The vorticity at which a superconducting disc nucleates in a uniform field

The linearized Ginzburg–Landau operator H = (−i∇ − A)² + 4r² acts on the continuum disc r < 1, with ∂ψ/∂r = 0 at r = 1. The field is B = 8, plus a line of 0.25 flux quanta at the centre, where ψ vanishes, so A_φ = 0.25/r + 4r. Which angular factor e^(imφ) has the lowest level E, and what is E?

Bounds are rounded outwards (lower ones down, upper ones up). Gaps come from the printed numbers.

The enclosed flux is Φ = 0.25 + 4r² quanta, and sector m has the potential (m − Φ)²/r² + 4r². Since 0.25 ≤ Φ ≤ 4.25, any m < 0 or m > 5 has a higher potential everywhere than the nearer of those two, and can't be lowest. Put x = r² and write the radial function as r^|m − 0.25| f(x). For f > 0 obeying the boundary conditions, a sector's lowest level lies within the range of Hf/f (Barta). When its numerator and denominator are expanded in x^j(1 − x)^(n − j), with n the larger degree, Hf/f is a weighted mean of the ratios of their coefficients. Numerical solutions suggest separating the sectors at 6.6.

m = 2: Hf = −4x f″ − 11f′ − (14 − 20x)f, with f′(1) = −(7/8)f(1).
  f = 35 − 65x + 68x² − 47x³ + 23x⁴ − 7x⁵ + x⁶, f′ = −65 + 136x − 141x² + 92x³ − 35x⁴ + 6x⁵,
  Hf/f = (225 − 430x + 427x² − 98x³ − 317x⁴ + 372x⁵ − 154x⁶ + 20x⁷)/(35 − 65x + 68x² − 47x³ + 23x⁴ − 7x⁵ + x⁶).
The ratios are 225/35 ≈ 6.43, 1145/180 ≈ 6.36, 2572/413 ≈ 6.23, 3462/543 ≈ 6.38, 2836/440 ≈ 6.45, 1378/220 ≈ 6.26, 377/63 ≈ 5.98, 45/8 ≈ 5.63, all below 6.6.

m = 0: Hf = −4x f″ − 5f′ + (2 + 20x)f, with f′(1) = −(1/8)f(1).
  f = 16 − 15x + 7x², f′ = −15 + 14x,
  Hf/f = (107 + 164x − 286x² + 140x³)/(16 − 15x + 7x²).
The ratios are 107/16 ≈ 6.69, 485/33 ≈ 14.70, 363/25 ≈ 14.52, 125/8 ≈ 15.63, all above 6.6.

m = 1: Hf = −4x f″ − 7f′ − (6 − 20x)f, with f′(1) = −(3/8)f(1).
  f = 29 − 54x + 58x² − 39x³ + 19x⁴ − 6x⁵ + x⁶, f′ = −54 + 116x − 117x² + 76x³ − 30x⁴ + 6x⁵,
  Hf/f = (204 − 372x + 327x² − 50x³ − 204x⁴ + 254x⁵ − 126x⁶ + 20x⁷)/(29 − 54x + 58x² − 39x³ + 19x⁴ − 6x⁵ + x⁶).
The ratios are 204/29 ≈ 7.03, 1056/149 ≈ 7.09, 2379/343 ≈ 6.94, 3145/456 ≈ 6.90, 2566/378 ≈ 6.79, 1316/196 ≈ 6.71, 401/59 ≈ 6.80, 53/8 ≈ 6.63, all above 6.6.

m = 3: Hf = −4x f″ − 15f′ − (22 − 20x)f, with f′(1) = −(11/8)f(1).
  f = 45 − 87x + 87x² − 53x³ + 19x⁴ − 3x⁵, f′ = −87 + 174x − 159x² + 76x³ − 15x⁴,
  Hf/f = (315 − 492x + 3x² + 854x³ − 1013x⁴ + 446x⁵ − 60x⁶)/(45 − 87x + 87x² − 53x³ + 19x⁴ − 3x⁵).
The ratios are 315/45 ≈ 7.00, 1398/183 ≈ 7.64, 2268/327 ≈ 6.94, 2246/325 ≈ 6.91, 1372/187 ≈ 7.34, 424/59 ≈ 7.19, 53/8 ≈ 6.63, all above 6.6.

m = 4: Hf = −4x f″ − 19f′ − (30 − 20x)f, with f′(1) = −(15/8)f(1).
  f = 58 − 114x + 103x² − 49x³ + 10x⁴, f′ = −114 + 206x − 147x² + 40x³,
  Hf/f = (426 − 158x − 1401x² + 2290x³ − 1280x⁴ + 200x⁵)/(58 − 114x + 103x² − 49x³ + 10x⁴).
The ratios are 426/58 ≈ 7.34, 1972/176 ≈ 11.20, 2227/227 ≈ 9.81, 1399/156 ≈ 8.97, 595/55 ≈ 10.82, 77/8 ≈ 9.63, all above 6.6.

m = 5: Hf = −4x f″ − 23f′ − (38 − 20x)f, with f′(1) = −(19/8)f(1).
  f = 71 − 139x + 117x² − 50x³ + 9x⁴, f′ = −139 + 234x − 150x² + 36x³,
  Hf/f = (499 + 384x − 2576x² + 2980x³ − 1342x⁴ + 180x⁵)/(71 − 139x + 117x² − 50x³ + 9x⁴).
The ratios are 499/71 ≈ 7.03, 2879/216 ≈ 13.33, 3950/271 ≈ 14.58, 2546/177 ≈ 14.38, 921/59 ≈ 15.61, 125/8 ≈ 15.63, all above 6.6.

So the ground state has m = 2. Polynomials fitted to flatten Hf/f about the numerical energies, checked exactly, for it and for m = 1, which lies about 0.700 higher:
degree | E ≥ | E ≤ | m = 1 level ≥ | ≤ | E's gap/splitting | seconds
3 | 4.6 | 7.3 | 5.4 | 7.8 | 3.9 | 0.01
4 | 5.97 | 6.39 | 6.69 | 7.04 | 0.60 | 0.02
6 | 6.1904 | 6.1960 | 6.8903 | 6.8953 | 0.0080 | 0.02
8 | 6.193221 | 6.193258 | 6.892847 | 6.892882 | 5.3e-5 | 0.03
11 | 6.1932395834 | 6.1932395912 | 6.8928641182 | 6.8928641262 | 1.1e-8 | 0.05

The candidate sectors' lowest levels are about 11.524 (m = 0), 6.893 (m = 1), 6.193 (m = 2), 7.060 (m = 3), 9.864 (m = 4) and 14.729 (m = 5). The commutator bound H ≥ B + 4r² would claim 8, which is false here: it omits a boundary term.

The lowest sector as B is scaled, with the flux line fixed:
factor | m | lower | upper
0.3 | 1 | 3.6276 | 3.6277
0.55 | 1 | 3.9973 | 3.9974
0.85 | 2 | 5.6200 | 5.6201
1 | 2 | 6.1932 | 6.1933
1.1 | 2 | 6.7651 | 6.7652